29 free fermions in a floor plan of eleven rectangles

· · · A ·
· · B C D
· E F G ·
H I J K ·

The lettered columns are 1, 3, 1, 1 and 2 wide, and the rows, from the top, 3, 3, 1 and 2 high. Spinless fermions fill the lowest 29 levels λₙ of the continuum −∇² in their union, which has hard walls. Bound each level and the total energy. What would spin change?

Bounds are rounded outwards (lower ones down, upper ones up). Gaps and percentages come from the printed bounds.

With area 32, the Li–Yau bound on the sum is 2π×29²/32 ≥ 165.1. Cutting the region into rectangles, and freeing each side that isn't entirely wall, lowers every level. A rectangle's levels are π² times the sum of (half-waves/length)² along x and y:

piece | size | hard on | levels/π²
A | 1×3 | left, right, top | 1 + (1/6)² = 37/36; 1 + (1/2)² = 5/4; too high: 1 + (5/6)² = 61/36
BC | 2×3 | left | (1/4)² + 0 = 1/16; (1/4)² + (1/3)² = 25/144; (1/4)² + (2/3)² = 73/144; (3/4)² + 0 = 9/16; (3/4)² + (1/3)² = 97/144; (3/4)² + (2/3)² = 145/144; (1/4)² + 1 = 17/16; too high: (3/4)² + 1 = 25/16
D | 2×3 | right, bottom, top | (1/4)² + (1/3)² = 25/144; (1/4)² + (2/3)² = 73/144; (3/4)² + (1/3)² = 97/144; (3/4)² + (2/3)² = 145/144; (1/4)² + 1 = 17/16; too high: (3/4)² + 1 = 25/16
EI | 3×3 | bottom, top | 0 + (1/3)² = 1/9; (1/3)² + (1/3)² = 2/9; 0 + (2/3)² = 4/9; (1/3)² + (2/3)² = 5/9; (2/3)² + (1/3)² = 5/9; (2/3)² + (2/3)² = 8/9; 0 + 1 = 1; (1/3)² + 1 = 10/9; 1 + (1/3)² = 10/9; too high: (2/3)² + 1 = 13/9
FGJK | 2×3 | right, bottom | (1/4)² + (1/6)² = 13/144; (1/4)² + (1/2)² = 5/16; (3/4)² + (1/6)² = 85/144; (1/4)² + (5/6)² = 109/144; (3/4)² + (1/2)² = 13/16; too high: (3/4)² + (5/6)² = 181/144
H | 1×2 | left, bottom, top | (1/2)² + (1/2)² = 1/2; (1/2)² + 1 = 5/4; too high: (1/2)² + (3/2)² = 5/2

Hard partitions raise every level:

piece | size | levels/π²
A | 1×3 | 1 + (1/3)² = 10/9; 1 + (2/3)² = 13/9; too high: 1 + 1 = 2
BCD | 4×3 | (1/4)² + (1/3)² = 25/144; (1/2)² + (1/3)² = 13/36; (1/4)² + (2/3)² = 73/144; (3/4)² + (1/3)² = 97/144; (1/2)² + (2/3)² = 25/36; (3/4)² + (2/3)² = 145/144; (1/4)² + 1 = 17/16; 1 + (1/3)² = 10/9; (1/2)² + 1 = 5/4; 1 + (2/3)² = 13/9; (3/4)² + 1 = 25/16; too high: (5/4)² + (1/3)² = 241/144
EFGIJK | 5×3 | (1/5)² + (1/3)² = 34/225; (2/5)² + (1/3)² = 61/225; (3/5)² + (1/3)² = 106/225; (1/5)² + (2/3)² = 109/225; (2/5)² + (2/3)² = 136/225; (4/5)² + (1/3)² = 169/225; (3/5)² + (2/3)² = 181/225; (1/5)² + 1 = 26/25; (4/5)² + (2/3)² = 244/225; 1 + (1/3)² = 10/9; (2/5)² + 1 = 29/25; (3/5)² + 1 = 34/25; 1 + (2/3)² = 13/9; (6/5)² + (1/3)² = 349/225; (4/5)² + 1 = 41/25; too high: (1/5)² + (4/3)² = 409/225
H | 1×2 | 1 + (1/2)² = 5/4; too high: 1 + 1 = 2

Crouzeix–Raviart levels μₙ on triangles of diameter at most h give 1/λₙ ≤ 1/μₙ + (0.1893h)² (Liu). This proves λ₃₄ ≥ 17.2, which lets the Lehmann–Goerisch method turn 33 piecewise polynomial Ritz functions into lower bounds. Level by level, there are four lower bounds and two upper ones:

n | ≥ cut | ≥ enclosing 8×9 box | ≥ Liu | ≥ Lehmann | ≤ Ritz | ≤ partitioned
1 | 0.61 | 0.27 | 1.32 | 1.32815 | 1.32816 | 1.50
2 | 0.89 | 0.64 | 1.54 | 1.55369 | 1.55370 | 1.72
3 | 1.09 | 0.73 | 2.26 | 2.27673 | 2.27675 | 2.68
4 | 1.71 | 1.10 | 3.17 | 3.19414 | 3.19415 | 3.57
5 | 1.71 | 1.25 | 3.71 | 3.73935 | 3.73937 | 4.65
6 | 2.19 | 1.50 | 4.03 | 4.06679 | 4.06681 | 4.79
7 | 3.08 | 1.71 | 4.65 | 4.68669 | 4.68672 | 5.01
8 | 4.38 | 1.87 | 5.34 | 5.38014 | 5.38016 | 5.97
9 | 4.93 | 2.10 | 5.67 | 5.71024 | 5.71026 | 6.65
10 | 5.00 | 2.48 | 6.40 | 6.44555 | 6.44557 | 6.86
11 | 5.00 | 2.56 | 6.55 | 6.60138 | 6.60140 | 7.42
12 | 5.48 | 2.58 | 7.30 | 7.38132 | 7.38136 | 7.94
13 | 5.48 | 2.95 | 7.75 | 7.83215 | 7.83219 | 9.94
14 | 5.55 | 3.20 | 8.28 | 8.37670 | 8.37675 | 10.27
15 | 5.82 | 3.33 | 9.15 | 9.27519 | 9.27526 | 10.49
16 | 6.64 | 3.56 | 9.71 | 9.83010 | 9.83018 | 10.71
17 | 6.64 | 3.66 | 10.06 | 10.18880 | 10.18889 | 10.97
18 | 7.47 | 3.97 | 10.38 | 10.50546 | 10.50551 | 10.97
19 | 8.01 | 4.34 | 10.70 | 10.81516 | 10.81521 | 10.97
20 | 8.77 | 4.41 | 10.78 | 10.89976 | 10.89979 | 11.45
21 | 9.86 | 4.43 | 10.92 | 11.04005 | 11.04010 | 12.34
22 | 9.93 | 4.54 | 11.59 | 11.73204 | 11.73215 | 12.34
23 | 9.93 | 4.95 | 11.98 | 12.14133 | 12.14148 | 13.43
24 | 10.14 | 5.00 | 12.31 | 12.47676 | 12.47693 | 14.26
25 | 10.48 | 5.51 | 12.95 | 13.12531 | 13.12561 | 14.26
26 | 10.48 | 5.67 | 13.57 | 13.76001 | 13.76032 | 14.26
27 | 10.96 | 5.77 | 14.09 | 14.28470 | 14.28499 | 15.31
28 | 10.96 | 5.80 | 14.40 | 14.60895 | 14.60965 | 15.43
29 | 12.33 | 6.03 | 14.77 | 14.99850 | 14.99922 | 16.19

Below, bracketing sums the cut and partitioned columns, and the finer Liu row and the last row sum theirs. The other rows are separate runs. Rows with a polynomial degree use Lehmann–Goerisch and Ritz, on meshes that are plain or graded towards the re-entrant corners. Liu's totals are compared with the last upper bound.

method | size | total ≥ | total ≤ | gap/upper | time
bracketing | 6 and 4 pieces | 185 | 273 | 32% | –
Liu, h = 0.56 | 836 edges | 212.4 | – | 14% | 0.1 s
Liu, h = 0.14 | 13856 edges | 245.3 | – | 1.2% | 4.7 s
degree 2 | 253 functions | no bound, as Ritz value 33 is 18.82 | 260.1 | – | 40 ms
degree 3 | 598 functions | 241.3 | 249.2 | 3.2% | 0.1 s
degree 3, graded | 1162 functions | 244.7 | 248.8 | 1.6% | 0.2 s
degree 5, graded | 4926 functions | 248.2551 | 248.2587 | 0.0015% | 1.1 s

With spin ½, the 29 particles can share orbitals.

up, down | lower | upper | share of the polarized energy
28, 1 | 234.58 | 234.59 | 94%
27, 2 | 221.52 | 221.54 | 89%
26, 3 | 209.52 | 209.53 | 84%
25, 4 | 198.95 | 198.96 | 80%
24, 5 | 189.56 | 189.58 | 76%
23, 6 | 181.15 | 181.17 | 73%
22, 7 | 173.70 | 173.71 | 70%
21, 8 | 167.35 | 167.36 | 67%
20, 9 | 162.02 | 162.03 | 65%
19, 10 | 157.56 | 157.58 | 63%
18, 11 | 153.35 | 153.36 | 62%
17, 12 | 150.23 | 150.24 | 61%
16, 13 | 147.87 | 147.88 | 60%
15, 14 | 146.42 | 146.43 | 59%